A ground-state bootstrap for a spin-½ chain with XYY, ZYY and XZ terms

Each site n ∈ ℤ has a spin ½, with Pauli matrices Xₙ, Yₙ, Zₙ, and

H = Σₙ [−XₙYₙ₊₁Yₙ₊₂ + 1.5 ZₙYₙ₊₁Yₙ₊₂ − 0.5 XₙZₙ₊₁].

Without a trial state, bound ⟨Xₙ⟩ and the energy per site, e, in every translation-invariant ground state.

Bounds are rounded outwards (lower ones down, upper ones up). Widths and percentages come from the printed bounds.

A ground state is stationary and no local operator A can lower its energy, so ⟨[H, A]⟩ = 0 and ⟨A†[H, A]⟩ ≥ 0. Here

[H, Xₙ] = 2i(−0.5Xₙ₋₁Yₙ + Xₙ₋₂Yₙ₋₁Zₙ − 1.5Zₙ₋₂Yₙ₋₁Zₙ + Xₙ₋₁ZₙYₙ₊₁ − 1.5Zₙ₋₁ZₙYₙ₊₁ + 1.5YₙYₙ₊₁Yₙ₊₂),
[H, Yₙ] = 2i(0.5Xₙ₋₁Xₙ − 0.5ZₙZₙ₊₁ − 1.5XₙYₙ₊₁Yₙ₊₂ − ZₙYₙ₊₁Yₙ₊₂),
[H, Zₙ] = 2i(0.5YₙZₙ₊₁ − Xₙ₋₂Yₙ₋₁Xₙ + 1.5Zₙ₋₂Yₙ₋₁Xₙ − Xₙ₋₁XₙYₙ₊₁ + 1.5Zₙ₋₁XₙYₙ₊₁ + YₙYₙ₊₁Yₙ₊₂).

A semidefinite program over locally translation-invariant density matrices on four spins gives only ⟨Xₙ⟩ ≥ −1. Each line adds one equation, or the real part of one inequality, rescaled and with its strings translated to the origin. It was picked for its gain and brevity, from up to 12 violated ones tried at that step. Its value at the previous optimum and the program's new bound follow. Any last steps that gained almost nothing are left out.
- A = Y₁Z₂: ⟨Z₁ + 2X₁X₃ − 3Z₁X₃ − X₁X₂Z₃ − Y₁Y₂Z₃ − 2Y₁Y₂Y₃Y₄⟩ = 0 (was 2.00), and now ⟨Xₙ⟩ ≥ −0.897.
- A = Y₁: ⟨X₁X₂ − Z₁Z₂ − 3X₁Y₂Y₃ − 2Z₁Y₂Y₃⟩ = 0 (was 0.56), and now ⟨Xₙ⟩ ≥ −0.881.
- A = Y₁ + 2Y₁Z₂ − 2iZ₁X₂: ⟨8X₁ + 22X₁Z₂ − 12Z₁Z₂ − 12Y₁Y₃ + 22X₁Y₂Y₃ − 12Y₁Z₂Y₃ − 51Z₁Y₂Y₃ + 12X₁X₂Y₃Y₄ − 8X₁Y₂Z₃Y₄ − 8X₁Z₂Y₃Y₄ + 12Z₁Y₂Z₃Y₄⟩ ≥ 0 (was −7.68), and now ⟨Xₙ⟩ ≥ −0.861.

Starting afresh from ⟨Xₙ⟩ ≤ 1:
- A = Y₁: ⟨X₁X₂ − Z₁Z₂ − 3X₁Y₂Y₃ − 2Z₁Y₂Y₃⟩ = 0 (was 1.00), and now ⟨Xₙ⟩ ≤ 0.892.
- A = Y₁Z₂: ⟨Z₁ + 2X₁X₃ − 3Z₁X₃ − X₁X₂Z₃ − Y₁Y₂Z₃ − 2Y₁Y₂Y₃Y₄⟩ = 0 (was 2.31), and now ⟨Xₙ⟩ ≤ 0.857.
- A = Y₁X₂: ⟨2X₁Z₃ − 3Z₁Z₃ + X₁X₂X₃ + 3Y₁Y₂Y₃Y₄⟩ = 0 (was 1.50), and now ⟨Xₙ⟩ ≤ 0.773.
- A = X₁Y₂: ⟨X₁ + 2X₁Z₂ − 3Z₁Z₂ + 3Y₁Y₃ − X₁Y₂Y₃ − X₁Z₂Z₃ − 3X₁X₂Y₃Y₄ + 2X₁Y₂Z₃Y₄ − 2X₁Z₂Y₃Y₄ − 3Z₁Y₂Z₃Y₄⟩ = 0 (was 0.51), and now ⟨Xₙ⟩ ≤ 0.769.

Starting afresh from e ≤ 1.477:
- A = X₂ + 3iX₁Y₂: ⟨28X₁Z₂ + 58X₁Y₂Y₃ − 12X₁Z₂X₃ − 18Y₁X₂Y₃ − 117Z₁Y₂Y₃ + 18Z₁Z₂X₃ + 18X₁Y₃Y₄⟩ ≥ 6 (was −131.43), and now e ≤ 0.440.
- A = Y₂ + 2iX₁Z₂: ⟨10X₁Z₂ − 4X₁Z₃ + 26X₁Y₂Y₃ − 15Z₁Y₂Y₃ − 8X₁Y₃Y₄⟩ ≥ 0 (was −21.43), and now e ≤ 0.218.
- A = X₁ + Z₂: ⟨2X₁Z₂ + 10X₁Y₂Y₃ + 4X₁Z₂X₃ + 6Y₁X₂Y₃ − 15Z₁Y₂Y₃ − 6Z₁Z₂X₃⟩ ≥ 0 (was −10.35), and now e ≤ 0.051.

The state may be averaged over complex conjugation and over the Pauli strings that commute with H, which settles many equations. With the remaining ones that fit the window (for single strings A within it), and the inequalities of all A on k adjacent spins, the bounds are as follows. Widths are those of e, relative to the estimate |e| ≈ 1.14739 from the trial state below.

spins | k | equations | ⟨Xₙ⟩ | e | width / |e| | time
3 | 1 | 1 | −0.958 to 0.904 | −2.121 to 0.001 | 185% | 0.04 s
4 | 2 | 5 | −0.769 to 0.764 | −1.483 to −0.211 | 111% | 0.09 s
5 | 3 | 22 | −0.380 to 0.403 | −1.2650 to −0.800 | 41% | 1 s
6 | 3 | 92 | −0.337 to 0.360 | −1.234 to −0.808 | 37% | 19 s

A matrix-product state of bond dimension 32 has ⟨Xₙ⟩ = 0.0713 and proves e ≤ −1.14739. On five spins:

conditions | ⟨Xₙ⟩
equations only | −0.550 to 0.538
equations, k = 1 | −0.550 to 0.538
equations, k = 2 | −0.539 to 0.532
equations, k = 3 | −0.380 to 0.403
e ≤ −1.14739 only | −0.342 to 0.396
equations, k = 3, e ≤ −1.14739 | −0.235 to 0.323

On five spins positivity alone gives e ≥ −1.2750, and commutators raise that to −1.2650, closing about 8% of its gap to −1.14739. Without a trial state, the best bounds are −0.337 ≤ ⟨Xₙ⟩ ≤ 0.360 and −1.234 ≤ e ≤ −0.808. They come from the first table's row for six spins. The programs' certificates are not printed.